Temple's inequality by Wick ordering in two dimensions

(a) A particle in two dimensions has H = −∇² + V with V = 2x⁴ + 2x²y² + y⁴/10 (ħ²/2m = 1). E₀ is its lowest energy. Enclose E₀ from the mean and variance of H in a Gaussian.
(b) As in (a), with V = 2x⁴ + 2x²y² + y⁴/2.

Bounds are rounded outwards (lower ones down, upper ones up), and energy variances are rounded up. Gaps and percentages come from the rounded numbers as printed.

(a) The ground state is unchanged by every reversal of coordinates that keeps V; let E₁ be the next such level. With V₀ = 4x² + y²,
  V − V₀ = 2(x² + y²/6 − 1)² + (2/45)(y² − 15/4)² + 4x²y²/3 − 21/8
V₀'s first such excited state is the one that grows as y² times its Gaussian, at 2 + 1 + 2 + 2 = 7, so E₁ ≥ 7 − 21/8 = 35/8 = ρ. If E₁ ≥ ρ, then (H − E₀)(H − ρ) ≥ 0, so a state of mean energy η < ρ and variance σ² gives Temple's bounds η − σ²/(ρ − η) ≤ E₀ ≤ η.

If a Gaussian φ² gives x the variance α, the Wick powers :x²: = x² − α, :x³: = x³ − 3αx and :x⁴: = x⁴ − 6αx² + 3α² are orthogonal, with ⟨(:xⁿ:)²⟩ = n!αⁿ. Mixed powers are their products. In them, the constant term of Hφ/φ is η and the rest gives σ².

Take φ = e^(−x² − y²/2), with variances (1/4, 1/2). Then
  Hφ/φ = 2x⁴ + 2x²y² + y⁴/10 − 4x² − y² + 3
    = 2:x⁴: + 2:x²y²: + (1/10):y⁴: − (1/5):y²: + 11/5
  σ² = 2²(3/32) + 2²(1/16) + (1/10)²(3/2) + (1/5)²(1/2) ≤ 0.66
with 57% of that from :x⁴:. So η = 11/5 and E₀ ≥ 11/5 − 0.66/(35/8 − 11/5) = 55/29 > 1.89.

So 1.89 ≤ E₀ ≤ 2.20, a gap of 14% of the zero-point energy. Numerically (uncertified) E₀ ≈ 2.158. On the same scale the lower bound misses it by 12%, and the upper by 1.9%.

(b) With V₀ = 4x² + 9y²/4,
  V − V₀ = 2(x² + y²/2 − 9/8)² + x²/2 − 81/32
V₀'s first such excited state is the one that grows as y² times its Gaussian, at 2 + 3/2 + 3 + 3 = 19/2, so E₁ ≥ 19/2 − 81/32 > 69/10 = ρ.

Take φ = e^(−x² − y²), with variances (1/4, 1/4). Then
  Hφ/φ = 2x⁴ + 2x²y² + y⁴/2 − 4x² − 4y² + 4
    = 2:x⁴: + 2:x²y²: + (1/2):y⁴: − (1/2):x²: − (11/4):y²: + 83/32
  σ² = 2²(3/32) + 2²(1/64) + (1/2)²(3/32) + (1/2)²(1/8) + (11/4)²(1/8) ≤ 1.44
with 66% of that from :y²:. So η = 83/32 and E₀ ≥ 83/32 − 1.44/(69/10 − 83/32) > 2.259.

Take φ = e^(−x² − 3y²/4), with variances (1/4, 1/3). Then
  Hφ/φ = 2x⁴ + 2x²y² + y⁴/2 − 4x² − 9y²/4 + 7/2
    = 2:x⁴: + 2:x²y²: + (1/2):y⁴: − (1/3):x²: − (3/4):y²: + 59/24
  σ² = 2²(3/32) + 2²(1/36) + (1/2)²(8/27) + (1/3)²(1/8) + (3/4)²(2/9) ≤ 0.7
with 54% of that from :x⁴:. So η = 59/24 and E₀ ≥ 59/24 − 0.7/(69/10 − 59/24) = 29431/12792 > 2.300.

So 2.300 ≤ E₀ ≤ 2.459, a gap of 6.6% of the zero-point energy. Numerically (uncertified) E₀ ≈ 2.4013. On the same scale the lower bounds 2.259 and 2.300 miss it by 5.9% and 4.2%, and the upper bounds 2.594 and 2.459 by 8.0% and 2.4%.